# Turning a rounded numerical certificate into a proof: one N–O σ bond and one lone pair of formaldoxime with its N–O bond stretched to 1.80 Å

Formaldoxime (CH₃NO, SMILES C=NO), with its N–O bond stretched from 1.39 to 1.80 Å. We keep 4 electrons in 3 localized RHF/cc-pVDZ orbitals, and freeze the other 20. Filled in the mean field: 1 = sp(O), 2 = σ(N–O). Empty: 3 = σ*(N–O).

H = Σ h_pq E_pq + ½ Σ (pq|rs) (E_pq E_rs − δ_qr E_ps), where E_pq = a†_p↑ a_q↑ + a†_p↓ a_q↓. It is defined by these rounded integrals, in units of 10 millihartree, with h_pq = h_qp and (pq|rs) = (qp|rs) = (rs|pq). Any others are zero.
h11 = −279, h22 = −217, h33 = −164, h12 = −19, h13 = 5, h23 = 42
(11|11) = 89, (11|22) = 54, (11|33) = 49, (22|22) = 59, (22|33) = 57, (33|33) = 62
(12|12) = 5, (13|13) = 5, (23|23) = 20
(11|13) = 1, (11|23) = −21, (22|12) = 4, (22|13) = −4, (22|23) = −5, (33|12) = 3, (33|13) = −3, (33|23) = 3
(12|13) = −5, (12|23) = −1, (13|23) = −1

Proved bounds are rounded outwards, and the gaps between them come from the printed numbers. Means, estimates and other approximate numbers below are rounded one at a time, so a list of them can miss its exact total in the last digit, and one that shows as zero may just be small.

Let E be the lowest energy of 4 electrons with total spin 0. A numerical solver can find a sum of squares that nearly equals H − L, but its output is inexact, so it proves nothing as it stands. The aim is to repair it while giving up as little of L as possible. We keep very few digits here, so that the cost of each step shows.

## A trial state

H is small enough to diagonalize numerically, so we use the ground state and its energy to choose a short trial state, allowing up to nine configurations and 30 determinants in all. For an upper bound, mix these configurations, where |↑↓2⟩ means a†_1↑ a†_2↓ a†_3↑ a†_3↓ acting on the vacuum, and so on:
φ1 = |220⟩
φ2 = |202⟩
φ3 = |↑↓2⟩ − |↓↑2⟩
φ4 = |022⟩
φ5 = |2↑↓⟩ − |2↓↑⟩
The determinant |220⟩ has the energy −2·279 − 2·217 + 89 + 59 + 4·54 − 2·5 = −638. By the Slater–Condon rules, the lower triangle of ⟨φi|H + 638|φj⟩ is
φ1: 0
φ2: 20, 89
φ3: 2, −24, 244
φ4: 5, 5, −16, 185
φ5: 0, 16, −2, 10, 122
Take ψ = 100 φ1 − 22 φ2 − 3 φ3 − 2 φ4 + 3 φ5. Then ⟨ψ|H + 638|ψ⟩ = −49206 and ⟨ψ|ψ⟩ = 10524, so E ≤ −638 − 49206/10524 ≤ −642.67.

## The solver's answer

Let e_pqrs = E_pq E_rs − δ_qr E_ps, n_p = E_pp and T_pq = E_pq + E_qp, with numbers in place of subscripts, as in e1123, let N count the electrons, and let S² be the square of their total spin. P_pp = a_p↓ a_p↑ and P_pq = a_q↓ a_p↑ + a_p↓ a_q↑ remove singlet pairs. R_pq = (√2 a_q↑ a_p↑, a_q↓ a_p↑ + a_q↑ a_p↓, √2 a_q↓ a_p↓) removes a triplet pair. S_pq = ½ a_p† σ a_q, with σ the Pauli matrices, is a spin vector. Products of vectors are summed over their components. We give the solver a small penalty, refined over three runs, that favours using fewer operators. The solver says that H − L ≈ Σ G_XY X†Y + Z, with L = −642.68, where
Z = (N − 4)(−150.5 + 33.4 n1 + 32.9 n2 + 37 n3 + 9.3 T12 − 4 T13 − 3.1 T23) + 6 S²
vanishes on the states in question. G should be positive semidefinite, which would make the first part a sum of squares. It has these blocks, shown by their lower triangles.

Block 1:
P11†: 30.6
P22†: 10.4, 3.6
P33†: 3.4, 1.2, 0.4
P12†: −8.2, −2.8, −0.9, 2.2
P13†: 4.1, 1.4, 0.5, −1.1, 0.5
P23†: −3, −1, −0.3, 0.8, −0.4, 0.3

Block 2:
n1: 0.3
E12: −1.9, 14.1
E13: −0.1, 3.1, 19.6
E21: 0.2, −1.5, −0.3, 0.2
n2: −0.2, 1.6, 0, −0.2, 0.2
E23: −2.3, 8.8, 1.5, −1.2, 1.5, 28.6
E31: 0.1, −0.2, 0.4, 0, −0.1, −0.9, 0
E32: −0.5, 1.9, −0.2, −0.3, 0.3, 6.4, −0.2, 1.5
n3: −0.1, 0.2, −0.4, 0, 0.1, 2, −0.1, 0.5, 0.2

Block 3:
S11: 0.1
S12: −0.7, 22.1
S13: −1.3, 27.9, 37.7
S21: −0.1, 1.6, 2.1, 0.1
S22: −0.1, 4.9, 5.6, 0.4, 1.2
S23: 0.2, 14.7, 13.5, 1, 4.4, 21
S31: 0, −0.2, −0.5, 0, 0, 0.3, 0
S32: −0.1, −2.3, −1.7, −0.1, −0.8, −4, −0.1, 0.8
S33: −0.2, −2.7, −1.2, −0.2, −1.1, −6.7, −0.2, 1.4, 2.5

## What is wrong with it

First, the identity isn't exact. To find the error ε = H − L − Z − Σ G X†Y, put everything in normal order, using
P_pr†P_qs = e_pqrs + e_psrq, halved for each P with two equal indices
E_qp†E_rs = e_pqrs + δ_qr E_ps
S_qp†S_rs = ¾ δ_qr E_ps − ¼ e_pqrs − ½ e_psrq
The adjoints of P and R give the same two-electron terms, along with one-electron terms and constants from their commutators. An operator and its adjoint have the same mean in a real state, so we count them together. For example, here are a few coefficients in H, less those in Z and in each block that has them:
e1122: 54 − 63.3 − 2.2 + 0.4 + 11.05 = −0.05
e1221: 5 + 6 − 2.2 − 14.3 + 5.45 = −0.05
e1222: 8 − 18.6 + 5.6 − 2.8 + 7.95 = 0.15
e1233: 6 − 18.6 + 0.8 − 0.4 + 11.95 = −0.25
e2332: 20 + 6 − 0.3 − 30.1 + 4.35 = −0.05
Altogether,
ε = 0.08 − 0.15 E11 + 0.2 E12 + 0.35 E13 − 0.075 E22 − 0.15 E23 − 0.1 E33 + 0.075 e1111 − 0.15 e1113 − 0.05 e1122 − 0.05 e1123 + 0.05 e1133 − 0.15 e1213 − 0.05 e1221 + 0.15 e1222 − 0.05 e1223 + 0.05 e1231 + 0.1 e1232 − 0.25 e1233 + 0.05 e1313 + 0.1 e1322 − 0.1 e1323 + 0.125 e1331 − 0.1 e1333 − 0.05 e2233 − 0.05 e2332 − 0.15 e2333 − 0.025 e3333

Second, an optimal G has eigenvalues at zero, and rounding pushes some of them below it. The blocks' lowest eigenvalues, rounded down and checked exactly, are −0.075, −0.113 and −0.115.

## The crudest repair

The mean of each E is at most 2 in size, and that of each e at most 4. Adding up the sizes of the coefficients gives ε ≥ 0.08 − 2·1.025 − 4·1.925 = −9.67. A block whose lowest eigenvalue is −η is at least −η Σ X†X, and each X†X is at most its largest eigenvalue:
block 1: Σ X†X ≤ 1 + 1 + 1 + 2 + 2 + 2 = 9
block 2: Σ X†X ≤ 4 + 2 + 2 + 2 + 4 + 2 + 2 + 2 + 4 = 24
block 3: Σ X†X ≤ 0.75 + 1.5 + 1.5 + 1.5 + 0.75 + 1.5 + 1.5 + 1.5 + 0.75 = 11.25
So E ≥ −642.68 − 9.67 − 9·0.075 − 24·0.113 − 11.25·0.115 = −657.03075.

## Using the number of pairs

That allows every term of ε to be as bad as the limits of 2 and 4 permit, all at once, although its mean in ψ is only about −0.35. A better way is to treat ε like a Hamiltonian. For a fixed number of particles it is a constant plus a sum over pairs, with its one-particle part shared among each particle's partners. So it is at least that constant, plus the number of singlet pairs times the lowest singlet eigenvalue of that two-particle matrix, and the same for triplets. Here the electrons form 3 singlet and 3 triplet pairs, and the 2 holes 1 and 0. With the eigenvalues rounded down,
by electrons, ε ≥ 0.08 − 3·0.347 − 3·0.299 = −1.858
by holes, ε ≥ −0.72 − 0.238 = −0.958

The same method applies to the sum of the terms −η Σ X†X, whose mean in ψ is about −1.78. By electrons, it is at least −0.675 − 3·0.452 + 3·0.035 = −1.926. By holes, it is at least −1.356 − 0.495 = −1.851. So E ≥ −642.68 − 0.958 − 1.851 = −645.489.

## Letting the pair blocks absorb the errors

An error only matters in the directions where G is nearly zero. Elsewhere G can absorb it for nothing. The blocks of P and R are themselves a two-particle matrix for electrons, and those of their adjoints are one for holes. So add ε, and the terms −η Σ X†X of all the other blocks, to one of these before taking its lowest eigenvalues.
With block 1, by holes, the sum is at least −2.076 − 0.493 = −2.569.
So E ≥ −642.68 − 2.569 = −645.249.

## Raising only the cheap diagonal entries

Adding η to every diagonal entry of a block costs η times the mean of Σ X†X. It may be cheaper to raise only the entries that its negative directions need, and among those to prefer an X†X with a small mean in ψ.
In block 2 the means are about 3.99, 0.00, 0.00, 0.10, 3.81, 0.10, 1.90, 1.90 and 0.19. Adding 0.08 for n1, 0.18 for E12, 0.26 for E21, 0.13 for n2, 0.14 for E31, 0.04 for E32 and 0.05 for n3 makes it positive.
In block 3 the means are about 0.00, 0.00, 0.00, 0.07, 0.00, 0.07, 1.43, 1.43 and 0.00. Adding 0.17 for S11, 0.05 for S12, 0.25 for S21, 0.22 for S22, 0.07 for S31, 0.05 for S32 and 0.07 for S33 makes it positive.
With these in place of the terms in η, the sum by holes is at least −1.76 − 0.516 = −2.276. So E ≥ −642.68 − 2.276 = −644.956.

## Writing out the squares instead

Another way to make a block positive is to write it as explicit squares. Complete the square on its largest diagonal entry, round the coefficients, and repeat until only rounding errors are left. Squares are positive however they are rounded, and what is left of the block joins ε.
block 2: 28.6|E23 − 0.08 n1 + 0.31 E12 + 0.05 E13 − 0.04 E21 + 0.05 n2 − 0.03 E31 + 0.22 E32 + 0.07 n3|² + 19.5|E13 + 0.14 E12 − 0.01 E21 + 0.02 E31 − 0.03 E32 − 0.03 n3|² + 11|E12 − 0.11 n1 − 0.1 E21 + 0.11 n2 − 0.03 n3|²
block 3: 37.7|S13 − 0.03 S11 + 0.74 S12 + 0.06 S21 + 0.15 S22 + 0.36 S23 − 0.01 S31 − 0.05 S32 − 0.03 S33|² + 16.1|S23 + 0.04 S11 + 0.29 S12 + 0.01 S21 + 0.15 S22 + 0.03 S31 − 0.21 S32 − 0.39 S33|²
With no terms in η, the sum by holes is then at least 0.18716 − 0.514 = −0.32684. So E ≥ −642.68 − 0.32684 = −643.00684.

## What each repair costs

| repair | loss from L, in millihartree |
| --- | --- |
| adding up the sizes | 144 |
| counting pairs | 28.1 |
| absorbing the errors | 25.7 |
| raising only the cheap entries | 22.8 |
| writing out the squares | 3.27 |

## Result

So, rounding outwards, −643.01 ≤ E ≤ −642.67 is proved for this Hamiltonian. The window is 0.34 wide (about 3.4 millihartree). Diagonalizing in floating point gives E ≈ −642.68, which isn't part of the proof.

# The same method for one N–O σ bond and one lone pair of formaldoxime with its N–O bond stretched to 2.45 Å

Formaldoxime (CH₃NO, SMILES C=NO), with its N–O bond stretched from 1.39 to 2.45 Å. We keep 4 electrons in 3 localized RHF/cc-pVDZ orbitals, and freeze the other 20. Filled in the mean field: 1 = sp(O), 2 = σ(N–O). Empty: 3 = σ*(N–O).

H = Σ h_pq E_pq + ½ Σ (pq|rs) (E_pq E_rs − δ_qr E_ps), where E_pq = a†_p↑ a_q↑ + a†_p↓ a_q↓. It is defined by these rounded integrals, in units of 10 millihartree, with h_pq = h_qp and (pq|rs) = (qp|rs) = (rs|pq). Any others are zero.
h11 = −274, h22 = −183, h33 = −137, h12 = −8, h13 = 3, h23 = 49
(11|11) = 88, (11|22) = 53, (11|33) = 40, (22|22) = 49, (22|33) = 45, (33|33) = 54
(12|12) = 7, (13|13) = 4, (23|23) = 20
(11|12) = −1, (11|13) = 1, (11|23) = −23, (22|12) = 2, (22|13) = −2, (22|23) = −8, (33|12) = 2, (33|13) = −2, (33|23) = 6
(12|13) = −5

Let E be the lowest energy of 4 electrons with total spin 0.

## A trial state

H is small enough to diagonalize numerically, so we use the ground state and its energy to choose a short trial state, allowing up to nine configurations and 30 determinants in all. For an upper bound, mix these configurations, where |2↑↓⟩ means a†_1↑ a†_1↓ a†_2↑ a†_3↓ acting on the vacuum, and so on:
φ1 = |220⟩
φ2 = |202⟩
φ3 = |2↑↓⟩ − |2↓↑⟩
φ4 = |↑↓2⟩ − |↓↑2⟩
φ5 = |↑2↓⟩ − |↓2↑⟩
The determinant |220⟩ has the energy −2·274 − 2·183 + 88 + 49 + 4·53 − 2·7 = −579. By the Slater–Condon rules, the lower triangle of ⟨φi|H + 579|φj⟩ is
φ1: 0
φ2: 20, 51
φ3: 0, 28, 78
φ4: 0, −10, 0, 216
φ5: 0, 0, 10, −68, 128
Take ψ = 50 φ1 − 20 φ2 + 6 φ3 − φ4 − φ5. Then ⟨ψ|H + 579|ψ⟩ = −23824 and ⟨ψ|ψ⟩ = 2976, so E ≤ −579 − 23824/2976 ≤ −587.00.

## The solver's answer

The solver says that H − L ≈ Σ G_XY X†Y + Z, with L = −587.04, where
Z = (N − 4)(−128.3 + 35.2 n1 + 20.4 n2 + 28.4 n3 + 3.2 T12 − 2.2 T13 − 2 T23) − 2.4 S²
vanishes on the states in question. G should be positive semidefinite, which would make the first part a sum of squares. It has these blocks, shown by their lower triangles.

Block 1:
P11†: 13.3
P22†: 8.8, 5.8
P33†: 2.7, 1.8, 0.5
P12†: −2.7, −1.8, −0.5, 0.5
P13†: 1.9, 1.3, 0.4, −0.4, 0.3
P23†: −4.4, −2.9, −0.9, 0.9, −0.6, 1.5

Block 2:
R12†: 3.7
R13†: −4.1, 4.5
R23†: −0.5, 0.6, 0.1

Block 3:
n1: 0.4
E12: −1.6, 11.7
E13: 1.2, −1.1, 19.9
E21: 0.1, −0.5, 0.1, 0
n2: −0.2, 1.4, −1.1, −0.1, 0.2
E23: −1.2, 0.9, 2, 0.1, −0.7, 15.3
E31: 0, −0.1, 0.2, 0, 0, −0.3, 0
E32: −0.5, 0.3, 0.3, 0.1, −0.3, 6, −0.1, 2.4
n3: −0.4, 1, −1, 0, 0, 3, −0.1, 1.2, 0.7

Block 4:
S11: 0
S12: 0, 15.1
S13: 0, 29.5, 57.8
S21: 0, 0.6, 1.1, 0
S22: 0.1, 1, 1.7, 0, 1.1
S23: 0.5, 3, 4.7, 0.1, 3.9, 14.4
S31: 0, −0.3, −0.6, 0, 0, 0.1, 0
S32: −0.1, −0.6, −0.8, 0, −1.1, −4.1, 0, 1.2
S33: −0.3, −0.9, −1.1, 0, −2.4, −8.9, −0.1, 2.6, 5.6

## What is wrong with it

First, the identity isn't exact. To find the error ε = H − L − Z − Σ G X†Y, put everything in normal order, using
P_pr†P_qs = e_pqrs + e_psrq, halved for each P with two equal indices
R_pr†R_qs = e_pqrs − e_psrq
For example, here are a few coefficients in H, less those in Z and in each block that has them:
e1123: −46 + 4 + 0.8 + 8.2 + 3.4 + 29.7 = 0.1
e1133: 40 − 64.8 − 0.3 − 4.5 + 0.8 + 28.75 = −0.05
e1231: −10 + 0.8 − 8.2 + 2.2 + 15.15 = −0.05
e1233: 4 − 6.4 + 1.2 − 1.2 − 2 + 4.25 = −0.15
e1322: −4 + 4.4 − 1.8 − 1 + 2.2 + 0.35 = 0.15
Altogether,
ε = −0.16 + 0.2 E12 − 0.2 E13 + 0.15 E22 + 0.2 E23 + 0.15 E33 − 0.05 e1111 + 0.2 e1113 + 0.1 e1123 − 0.05 e1133 + 0.1 e1212 − 0.025 e1221 + 0.1 e1222 − 0.15 e1223 − 0.05 e1231 − 0.1 e1232 − 0.15 e1233 + 0.15 e1322 − 0.05 e1323 + 0.05 e1331 + 0.05 e1332 + 0.025 e2222 + 0.05 e2323 − 0.05 e2333 + 0.05 e3333

Second, an optimal G has eigenvalues at zero, and rounding pushes some of them below it. The blocks' lowest eigenvalues, rounded down and checked exactly, are −0.103, −0.037, −0.075 and −0.077.

## The crudest repair

Adding up the sizes of the coefficients gives ε ≥ −0.16 − 2·0.9 − 4·1.55 = −8.16. A block whose lowest eigenvalue is −η is at least −η Σ X†X, and each X†X is at most its largest eigenvalue:
block 1: Σ X†X ≤ 1 + 1 + 1 + 2 + 2 + 2 = 9
block 2: Σ X†X ≤ 6 + 6 + 6 = 18
block 3: Σ X†X ≤ 4 + 2 + 2 + 2 + 4 + 2 + 2 + 2 + 4 = 24
block 4: Σ X†X ≤ 0.75 + 1.5 + 1.5 + 1.5 + 0.75 + 1.5 + 1.5 + 1.5 + 0.75 = 11.25
So E ≥ −587.04 − 8.16 − 9·0.103 − 18·0.037 − 24·0.075 − 11.25·0.077 = −599.45925.

## Using the number of pairs

That allows every term of ε to be as bad as the limits of 2 and 4 permit, all at once, although its mean in ψ is only about 0.10. A better way is to treat ε like a Hamiltonian. Here the electrons form 3 singlet and 3 triplet pairs, and the 2 holes 1 and 0. With the eigenvalues rounded down,
by electrons, ε ≥ −0.16 − 3·0.194 − 3·0.113 = −1.081
by holes, ε ≥ 0.24 − 0.78 = −0.54

The same method applies to the sum of the terms −η Σ X†X, whose mean in ψ is about −1.24. By electrons, it is at least −1.593 − 3·0.152 + 3·0.203 = −1.44. By holes, it is at least −0.9 − 0.437 = −1.337. So E ≥ −587.04 − 0.54 − 1.337 = −588.917.

## Letting the pair blocks absorb the errors

The blocks of P and R are themselves a two-particle matrix for electrons, and those of their adjoints are one for holes. So add ε, and the terms −η Σ X†X of all the other blocks, to one of these before taking its lowest eigenvalues.
With blocks 1 and 2, by holes, the sum is at least −0.66 − 0.929 = −1.589.
So E ≥ −587.04 − 1.589 = −588.629.

## Raising only the cheap diagonal entries

In block 3 the means are about 4.00, 0.00, 0.00, 0.29, 3.39, 0.32, 1.71, 1.73 and 0.57. Adding 0.02 for n1, 0.19 for E21, 0.09 for n2, 0.07 for E31, 0.05 for E32 and 0.09 for n3 makes it positive.
In block 4 the means are about 0.00, 0.00, 0.00, 0.22, 0.02, 0.20, 1.28, 1.26 and 0.02. Adding 0.17 for S11, 0.09 for S12, 0.07 for S21, 0.11 for S22, 0.06 for S31, 0.06 for S32 and 0.14 for S33 makes it positive.
With these in place of the terms in η, the sum by holes is at least −0.56 − 0.814 = −1.374. So E ≥ −587.04 − 1.374 = −588.414.

## Writing out the squares instead

block 3: 19.9|E13 + 0.06 n1 − 0.06 E12 + 0.01 E21 − 0.06 n2 + 0.1 E23 + 0.01 E31 + 0.02 E32 − 0.05 n3|² + 15.1|E23 − 0.09 n1 + 0.07 E12 + 0.01 E21 − 0.04 n2 − 0.02 E31 + 0.39 E32 + 0.21 n3|² + 11.6|E12 − 0.12 n1 − 0.04 E21 + 0.12 n2 − 0.01 E31 − 0.01 E32 + 0.06 n3|²
block 4: 57.8|S13 + 0.51 S12 + 0.02 S21 + 0.03 S22 + 0.08 S23 − 0.01 S31 − 0.01 S32 − 0.02 S33|² + 14|S23 + 0.04 S11 + 0.05 S12 + 0.27 S22 + 0.01 S31 − 0.29 S32 − 0.63 S33|²
With no terms in η, the sum by holes is then at least −0.1126 − 0.607 = −0.7196. So E ≥ −587.04 − 0.7196 = −587.7596.

## What each repair costs

| repair | loss from L, in millihartree |
| --- | --- |
| adding up the sizes | 124 |
| counting pairs | 18.8 |
| absorbing the errors | 15.9 |
| raising only the cheap entries | 13.7 |
| writing out the squares | 7.20 |

## Result

So, rounding outwards, −587.76 ≤ E ≤ −587.00 is proved for this Hamiltonian. The window is 0.76 wide (about 7.6 millihartree). Diagonalizing in floating point gives E ≈ −587.04, which isn't part of the proof.

# The same method for one N–O σ bond and one lone pair of formaldoxime with its N–O bond stretched to 2.95 Å

Formaldoxime (CH₃NO, SMILES C=NO), with its N–O bond stretched from 1.39 to 2.95 Å. We keep 4 electrons in 3 localized RHF/cc-pVDZ orbitals, and freeze the other 20. Filled in the mean field: 1 = sp(O), 2 = σ(N–O). Empty: 3 = σ*(N–O).

H = Σ h_pq E_pq + ½ Σ (pq|rs) (E_pq E_rs − δ_qr E_ps), where E_pq = a†_p↑ a_q↑ + a†_p↓ a_q↓. It is defined by these rounded integrals, in units of 10 millihartree, with h_pq = h_qp and (pq|rs) = (qp|rs) = (rs|pq). Any others are zero.
h11 = −271, h22 = −173, h33 = −124, h12 = −4, h13 = 2, h23 = 52
(11|11) = 87, (11|22) = 53, (11|33) = 36, (22|22) = 46, (22|33) = 41, (33|33) = 51
(12|12) = 7, (13|13) = 4, (23|23) = 20
(11|12) = −1, (11|23) = −24, (22|12) = 1, (22|13) = −1, (22|23) = −10, (33|12) = 1, (33|13) = −1, (33|23) = 8
(12|13) = −5

Let E be the lowest energy of 4 electrons with total spin 0.

## A trial state

H is small enough to diagonalize numerically, so we use the ground state and its energy to choose a short trial state, allowing up to nine configurations and 30 determinants in all. For an upper bound, mix these configurations, where |2↑↓⟩ means a†_1↑ a†_1↓ a†_2↑ a†_3↓ acting on the vacuum, and so on:
φ1 = |220⟩
φ2 = |202⟩
φ3 = |2↑↓⟩ − |2↓↑⟩
φ4 = |↑↓2⟩ − |↓↑2⟩
φ5 = |↑2↓⟩ − |↓2↑⟩
The determinant |220⟩ has the energy −2·271 − 2·173 + 87 + 46 + 4·53 − 2·7 = −557. By the Slater–Condon rules, the lower triangle of ⟨φi|H + 557|φj⟩ is
φ1: 0
φ2: 20, 41
φ3: −2, 34, 66
φ4: 0, −6, 0, 212
φ5: 0, 0, 6, −72, 126
Take ψ = 50 φ1 − 27 φ2 + 12 φ3 − φ4 − φ5. Then ⟨ψ|H + 557|ψ⟩ = −39313 and ⟨ψ|ψ⟩ = 3521, so E ≤ −557 − 39313/3521 ≤ −568.16.

## The solver's answer

The solver says that H − L ≈ Σ G_XY X†Y + Z, with L = −568.2, where
Z = (N − 4)(−121.6 + 36.4 n1 + 16.4 n2 + 26.4 n3 + 0.8 T12 − 0.7 T13 − 1.4 T23) − 3.7 S²
vanishes on the states in question. G should be positive semidefinite, which would make the first part a sum of squares. It has these blocks, shown by their lower triangles.

Block 1:
P11†: 8.2
P22†: 8.5, 8.8
P33†: 2.7, 2.8, 0.9
P12†: −0.2, −0.2, −0.1, 0
P13†: 0.2, 0.2, 0.1, 0, 0
P23†: −4.3, −4.5, −1.4, 0.1, −0.1, 2.3

Block 2:
R12†: 6.6
R13†: −4.6, 3.2
R23†: −0.3, 0.2, 0

Block 3:
n1: 0.3
E12: −1.4, 14.2
E13: 0.8, −1.5, 18.6
E21: 0, −0.4, 0, 0
n2: 0, 1.1, −0.6, 0, 0.3
E23: −1.2, 1.4, 0.7, 0.1, −1.4, 11.3
E31: 0, −0.1, 0.2, 0, 0, −0.2, 0
E32: −0.7, 0.6, 0, 0, −0.7, 6, −0.1, 3.2
n3: −0.5, 1.2, −0.8, 0, −0.4, 3.8, −0.1, 2, 1.4

Block 4:
S11: 0
S12: 0.3, 16.4
S13: 0.5, 31.8, 62.1
S21: 0, 0.5, 1, 0
S22: 0.2, 0.8, 1.2, 0, 1.1
S23: 0.6, 2.2, 2.8, 0.1, 3.7, 12.2
S31: 0, −0.3, −0.6, 0, 0, 0, 0
S32: −0.2, −0.4, −0.4, 0, −1.1, −3.5, 0, 1
S33: −0.5, −0.9, −0.7, 0, −2.8, −9.4, 0, 2.7, 7.2

## What is wrong with it

First, the identity isn't exact.
For example, here are a few coefficients in H, less those in Z and in each block that has them:
e1222: 2 − 1.6 + 0.4 − 2.2 + 1.2 = −0.2
e1233: 2 − 1.6 + 0.2 − 0.4 − 2.4 + 2.35 = 0.15
e1331: 4 − 3.7 + 3.2 − 18.6 + 15.025 = −0.075
e1333: −2 + 1.4 − 0.2 + 1.8 − 1.05 = −0.05
e2333: 16 + 2.8 + 2.8 − 11.6 − 10.05 = −0.05
Altogether,
ε = 0.5 − 0.125 E11 − 0.45 E12 − 0.1 E13 − 0.1 E22 + 0.7 E23 − 0.05 E33 − 0.075 e1111 + 0.05 e1112 + 0.15 e1113 + 0.05 e1122 − 0.2 e1123 − 0.05 e1133 + 0.05 e1212 − 0.15 e1213 − 0.2 e1222 + 0.05 e1223 + 0.1 e1231 + 0.1 e1232 + 0.15 e1233 + 0.1 e1322 − 0.075 e1331 − 0.1 e1332 − 0.05 e1333 − 0.05 e2222 − 0.1 e2223 + 0.05 e2233 − 0.05 e2323 − 0.05 e2333 − 0.125 e3333

Second, an optimal G has eigenvalues at zero, and rounding pushes some of them below it. The blocks' lowest eigenvalues, rounded down and checked exactly, are −0.054, −0.018, −0.105 and −0.118.

## The crudest repair

Adding up the sizes of the coefficients gives ε ≥ 0.5 − 2·1.525 − 4·2.125 = −11.05. A block whose lowest eigenvalue is −η is at least −η Σ X†X, and each X†X is at most its largest eigenvalue:
block 1: Σ X†X ≤ 1 + 1 + 1 + 2 + 2 + 2 = 9
block 2: Σ X†X ≤ 6 + 6 + 6 = 18
block 3: Σ X†X ≤ 4 + 2 + 2 + 2 + 4 + 2 + 2 + 2 + 4 = 24
block 4: Σ X†X ≤ 0.75 + 1.5 + 1.5 + 1.5 + 0.75 + 1.5 + 1.5 + 1.5 + 0.75 = 11.25
So E ≥ −568.2 − 11.05 − 9·0.054 − 18·0.018 − 24·0.105 − 11.25·0.118 = −583.9075.

## Using the number of pairs

That allows every term of ε to be as bad as the limits of 2 and 4 permit, all at once, although its mean in ψ is only about −0.02. A better way is to treat ε like a Hamiltonian. Here the electrons form 3 singlet and 3 triplet pairs, and the 2 holes 1 and 0. With the eigenvalues rounded down,
by electrons, ε ≥ 0.5 − 3·0.451 − 3·0.08 = −1.093
by holes, ε ≥ −0.2 − 0.157 = −0.357

The same method applies to the sum of the terms −η Σ X†X, whose mean in ψ is about −1.67. By electrons, it is at least −0.81 − 3·0.348 + 3·0.026 = −1.776. By holes, it is at least −1.26 − 0.462 = −1.722. So E ≥ −568.2 − 0.357 − 1.722 = −570.279.

## Letting the pair blocks absorb the errors

The blocks of P and R are themselves a two-particle matrix for electrons, and those of their adjoints are one for holes. So add ε, and the terms −η Σ X†X of all the other blocks, to one of these before taking its lowest eigenvalues.
With blocks 1 and 2, by holes, the sum is at least −1.46 − 0.446 = −1.906.
So E ≥ −568.2 − 1.906 = −570.106.

## Raising only the cheap diagonal entries

In block 3 the means are about 4.00, 0.00, 0.00, 0.50, 2.92, 0.58, 1.50, 1.58 and 0.91. Adding 0.03 for n1, 0.24 for E21, 0.04 for n2, 0.06 for E23, 0.08 for E31, 0.14 for E32 and 0.01 for n3 makes it positive.
In block 4 the means are about 0.00, 0.00, 0.00, 0.37, 0.06, 0.31, 1.13, 1.07 and 0.06. Adding 0.17 for S11, 0.11 for S12, 0.09 for S21, 0.13 for S22, 0.05 for S23, 0.02 for S31, 0.04 for S32 and 0.23 for S33 makes it positive.
With these in place of the terms in η, the sum by holes is at least −0.52 − 0.83 = −1.35. So E ≥ −568.2 − 1.35 = −569.55.

## Writing out the squares instead

block 3: 18.6|E13 + 0.04 n1 − 0.08 E12 − 0.03 n2 + 0.04 E23 + 0.01 E31 − 0.04 n3|² + 14.1|E12 − 0.1 n1 − 0.03 E21 + 0.07 n2 + 0.1 E23 − 0.01 E31 + 0.04 E32 + 0.08 n3|² + 11.1|E23 − 0.1 n1 + 0.01 E21 − 0.13 n2 − 0.02 E31 + 0.53 E32 + 0.33 n3|²
block 4: 62.1|S13 + 0.01 S11 + 0.51 S12 + 0.02 S21 + 0.02 S22 + 0.05 S23 − 0.01 S31 − 0.01 S32 − 0.01 S33|² + 12|S23 + 0.05 S11 + 0.05 S12 + 0.3 S22 − 0.29 S32 − 0.78 S33|² + 0.22|S12 − 0.21 S11 − 0.61 S21 − 0.06 S22 + 0.08 S31 + 0.42 S32 − 0.53 S33|²
With no terms in η, the sum by holes is then at least −0.05196 − 0.397 = −0.44896. So E ≥ −568.2 − 0.44896 = −568.64896.

## What each repair costs

| repair | loss from L, in millihartree |
| --- | --- |
| adding up the sizes | 157 |
| counting pairs | 20.8 |
| absorbing the errors | 19.1 |
| raising only the cheap entries | 13.5 |
| writing out the squares | 4.49 |

## Result

So, rounding outwards, −568.65 ≤ E ≤ −568.16 is proved for this Hamiltonian. The window is 0.49 wide (about 4.9 millihartree). Diagonalizing in floating point gives E ≈ −568.20, which isn't part of the proof.